Ising model on the compressed body-centred tetragonal lattice, with J₁, J₂ and Y

The infinite compressed body-centred tetragonal lattice consists of the integer points (x, y, z) with all three coordinates even or all odd, with metric R² = 2x² + 2y² + z². Each site has a spin σ = ±1, and H = Σ J σᵢσⱼ + Σ Y σᵢσⱼσₖσₗ, counting each pair once, with couplings labelled by symmetry class. Y acts on every image of the parallelogram (1,1,−1), (0,0,0), (1,1,1), (0,0,2) (4 per site).

class | R² | example | pairs per site
1 | 4 | (0,0,0) to (0,0,2) | 1
2 | 5 | (0,0,0) to (1,1,1) | 4

Bound the ground-state energy per site, E₀, for (J₁, J₂, Y) = (3, −2, 1), (5, 3, 1), (−3, 1, 1) and (−4, 2, 1).

With spatial averages C = ⟨σᵢσⱼ⟩ and U = ⟨σᵢσⱼσₖσₗ⟩, the energy per site is E = J₁C₁ + 4J₂C₂ + 4YU. An inequality that holds in every state of a small cluster can be averaged over all the cluster's symmetry images. That makes it a linear constraint on these moments in any configuration, periodic or not. Below, a, b, c, … are the values on a cluster's sites, in order, and brackets give the classes of their pairs. Each step adds a constraint that the last optimum violates, and minimizes E again. The steps were picked from a wider search, with the final certificate known.

For (3, −2, 1), E = 3C₁ − 8C₂ + 4U. Term by term, E ≥ −15 at the moments (C₁, C₂, U) = (−1, 1, −1).
On the triangle a (0,0,0), b (1,1,1), c (0,0,2) [ac in class 1; ab, bc in 2], ⟨(a−b+c)²⟩ = 3 + 2C₁ − 4C₂ ≥ 1, as the sum is odd, so L₁ = 1 + C₁ − 2C₂ ≥ 0. It was −2 at the last optimum; now linear programming gives E ≥ −9 at (1, 1, −1).
On the parallelogram a (1,1,−1), b (0,0,0), c (1,1,1), d (0,0,2), add these lines, whose means follow the arrows:
  −(ab + cd) → −2C₂
  abcd → U
Over 2⁴ states the least sum is −1, so L₂ = 1 − 2C₂ + U ≥ 0. It was −2; now E ≥ −7 at (−1, 0, −1).
On the sites of L₂, add:
  ac + bd → 2C₁
  abcd → U
Over 2⁴ states the least sum is −1, so L₃ = 1 + 2C₁ + U ≥ 0. It was −2; now E ≥ −5 at (−1/3, 1/3, −1/3).
The certificate is E + 5 = L₁ + 3L₂ + L₃, in which no term is negative. From above, a search of periodic cells suggests σ = −1 only where z ≡ 0, 1, 2 mod 6 (6-site cell). Per cell 4 of 6 and 8 of 24 pairs are antiparallel, which matches the optimum, so E₀ = −5.
Relative to the ordering energy (a uniformly random configuration’s energy minus this one’s), 5, the gap went 200%, 80%, 40%, 0, and dropping one constraint reopens it to 40% (L₁), 80% (L₂) or 40% (L₃). For general couplings the multipliers are (J₁ − 4J₂ − 8Y)/3 on L₁, (8Y − J₁ − 2J₂)/3 on L₂ and (J₁ + 2J₂ + 4Y)/3 on L₃. Varying Y alone, the proof holds for 1/4 ≤ Y ≤ 11/8. Below 1/4 the structure is beaten by σ = +1 everywhere, with moments (1, 1, 1). Above 11/8 it is beaten by σ = +1 only where z ≡ 0 mod 4 (4-site cell), with moments (0, 0, −1).

For (5, 3, 1), E = 5C₁ + 12C₂ + 4U. With L₁ to L₃, E ≥ −16 at (0, −1, −1).
On the sites of L₁, (a+b+c)² ≥ 1 gives L₄ = 1 + C₁ + 2C₂ ≥ 0. It was −1; now E ≥ −11 at (1, −1, −1).
On the sites of L₂, add:
  ab + cd → 2C₂
  abcd → U
Over 2⁴ states the least sum is −1, so L₅ = 1 + 2C₂ + U ≥ 0. It was −2; now E ≥ −7 at (−1/3, −1/3, −1/3).
The certificate is E + 7 = L₃ + 3L₄ + 3L₅. Take σ = −1 only where z ≡ 0 mod 3 (3-site cell). Per cell 2 of 3 and 8 of 12 pairs are antiparallel, which matches the optimum, so E₀ = −7.
Relative to the ordering energy, 7, the gap went 129%, 57%, 0, and dropping one constraint reopens it to 29% (L₃), 86% (L₄) or 57% (L₅). The simpler choice of σ = −1 only where x ≡ 0 mod 2 (2-site cell) has moments (1, −1, 1), so the certificate's nonzero term is L₃ = 4, and it lies 4 above the lower bound.

For (−3, 1, 1), E = −3C₁ + 4C₂ + 4U. With L₁ to L₅, E ≥ −7 at (1, 0, −1).
On the sites of L₂, add:
  −(ac + bd) → −2C₁
  abcd → U
Over 2⁴ states the least sum is −1, so L₆ = 1 − 2C₁ + U ≥ 0. It was −2; now E ≥ −4 at (0, 0, −1).
The certificate is E + 4 = 2L₅ + (3/2)L₆ + (1/2)(1 + U). Take σ = +1 only where z ≡ 0 mod 4 (4-site cell). Per cell 2 of 4 and 8 of 16 pairs are antiparallel, which matches the optimum, so E₀ = −4.
Relative to the ordering energy, 4, the gap went 75%, 0, and dropping one constraint reopens it to 50% (L₅) or 75% (L₆). As C₁ = −(1/2)L₆ + (1/2)(1 + U), any configuration within ε of E₀ has −(1/3)ε ≤ C₁ ≤ ε.

For (−4, 2, 1), E = −4C₁ + 8C₂ + 4U. With L₁ to L₆, E ≥ −8 at (1, −1, 1).
The certificate is E + 8 = 4L₅ + 4(1 − C₁). Take σ = −1 only where x ≡ 0 mod 2 (2-site cell). Per cell 0 of 2 and 8 of 8 pairs are antiparallel, which matches the optimum, so E₀ = −8.
For general couplings the multipliers are 4Y on L₅, −J₁ on (1 − C₁) and 4J₂ − 8Y on (1 + C₂). Varying J₂ alone, the proof holds for J₂ ≥ 2.

The searches whose results were kept took 1 s.